Bound states of a network with six attractive vertices and one lead

The wires are AB, BC, BD, BE, EG, EH, HI, HJ, HK, JL, JM, LN of length 1; CM, DF of length 2. A half-infinite lead starts at M. A continuous ψ has the energy ∫ψ′² + Σαψ(vertex)², with α = −3 at H, L and N; α = −2 at A, J and K; α = 0 at E, G and M; α = 2 at B, C, D, F and I. Count the levels λ = −κ² below the continuum, and bound them.

Bounds on λ and κ are rounded outwards (lower ones down, upper ones up), and for the supersolution κ coth κℓ is rounded down and κ/sinh κℓ up. Percentages and factors come from the printed bounds, and are rounded up.

For given vertex values, named after the vertices, the least energy is approached with ψ linear on the wires and nearly constant on the leads:

−A² + 6B² + 7C²/2 + 7D²/2 + 3E² + 5F²/2 + G² + H² + 3I² + J² − K² − L² + 3M²/2 − 2N² − 2AB − 2BC − 2BD − 2BE − CM − DF − 2EG − 2EH − 2HI − 2HJ − 2HK − 2JL − 2JM − 2LN
= −(A + B)² + (5/2)(F − D/5)² + (17/5)(D − 5B/17)² + (G − E)² + 3(I − H/3)² − (K + H)² − 2(N + L/2)² − (1/2)(L + 2J)² + (114/17)(B − 17C/114 − 17E/114)² + (191/57)(C − 17E/382 − 57M/382)² + (1409/764)(E − 764H/1409 − 17M/1409)² + (4753/4227)(H − 4227J/4753 − 51M/4753)² + (10032/4753)(J − 1201M/2508)² + (590/627)M².

With four negative squares, there are exactly four negative levels.

Cutting every wire at its midpoint lowers all levels, and forcing ψ = 0 at a vertex's neighbours raises the lowest. Either way, each attractive vertex is left at the centre of a star, whose κ solves one equation.

vertex | cut star | pinned star
A, K | κ[tanh(κ/2)] = 2, κ ≤ 2.4 | κ[coth(κ)] = 2, κ ≥ 1.91
H | κ[4 tanh(κ/2)] = 3, κ ≤ 1.307 | unbound: Σ1/ℓ = 4 ≥ 3
J | κ[3 tanh(κ/2)] = 2, κ ≤ 1.223 | unbound: Σ1/ℓ = 3 ≥ 2
L | κ[2 tanh(κ/2)] = 3, κ ≤ 1.981 | κ[2 coth(κ)] = 3, κ ≥ 1.28
N | κ[tanh(κ/2)] = 3, κ ≤ 3.244 | κ[coth(κ)] = 3, κ ≥ 2.98

So −10.6 ≤ λ₁ ≤ −8.88.

For given vertex values, the least energy plus κ²∫ψ² is a quadratic form. Its matrix Q has the diagonal α + κ×(leads) + Σκ coth κℓ and the off-diagonals −κ/sinh κℓ. At κ = 3.02, (κ coth κℓ, κ/sinh κℓ) is (3.034, 0.296) for ℓ = 1; (3.020, 0.015) for ℓ = 2. Rounded down and applied to (1, 1, 1, 1, 1, 1, 1, 1, 1, 1, 1, 5, 1, 50), Q gives

A: 1.034×1 − 0.296×1 = 0.738
B: 14.136×1 − 0.296×(1 + 1 + 1 + 1) = 12.952
C: 8.054×1 − 0.296×1 − 0.015×1 = 7.743
D: 8.054×1 − 0.296×1 − 0.015×1 = 7.743
E: 9.102×1 − 0.296×(1 + 1 + 1) = 8.214
F: 5.020×1 − 0.015×1 = 5.005
G: 3.034×1 − 0.296×1 = 2.738
H: 9.136×1 − 0.296×(1 + 1 + 1 + 1) = 7.952
I: 5.034×1 − 0.296×1 = 4.738
J: 7.102×1 − 0.296×(1 + 5 + 1) = 5.03
K: 1.034×1 − 0.296×1 = 0.738
L: 3.068×5 − 0.296×(1 + 50) = 0.244
M: 9.074×1 − 0.015×1 − 0.296×1 = 8.763
N: 0.034×50 − 0.296×5 = 0.22

Such a positive vector with no negative row (a supersolution) makes Q positive semidefinite, so λ₁ ≥ −9.1204. In general Q has one negative pivot for each level below −κ². Take the pivots from A to N.

At κ = 3.015 they are 1.03, 14.0, 8.04, 8.04, 9.08, 5.02, 3.02, 9.11, 5.02, 7.08, 1.02, 3.05, 9.05, 0.00069, and at 3.014 the negative one is N's −0.00034, so −9.0903 ≤ λ₁ ≤ −9.0841.
At κ = 1.985 they are 0.061, 5.21, 5.99, 5.99, 6.12, 3.99, 2.01, 5.19, 4.00, 4.12, 0.00010, 0.400, 4.00, −1.96, and at 1.984 the negative ones are K's −0.00089 and N's −1.2, so −3.9403 ≤ λ₂ ≤ −3.9362.
At κ = 1.952 they are 0.032, 0.229, 4.59, 4.16, 3.48, 3.95, 1.94, 5.03, 3.97, 4.03, −0.033, 0.988, 5.85, −1.29, and at 1.951 the negative ones are B's −0.061, K's −0.034 and N's −1.3, so −3.8104 ≤ λ₃ ≤ −3.8064.
At κ = 1.22 they are −0.547, 8.95, 4.62, 4.62, 4.29, 3.23, 1.31, 2.65, 3.22, 2.11, −0.829, −0.379, 3.83, 0.0048, and at 1.219 the negative ones are A's −0.55, K's −0.83, L's −0.38 and N's −0.0024, so −1.4884 ≤ λ₄ ≤ −1.4859.

Against those upper bounds, κ² of the deepest cut stars overstates the binding energies by at most 16%, 47%, 52% and a factor of 2.7, and the supersolution, with κ set just above the numerical ground state's, overstates the first by at most 0.40%.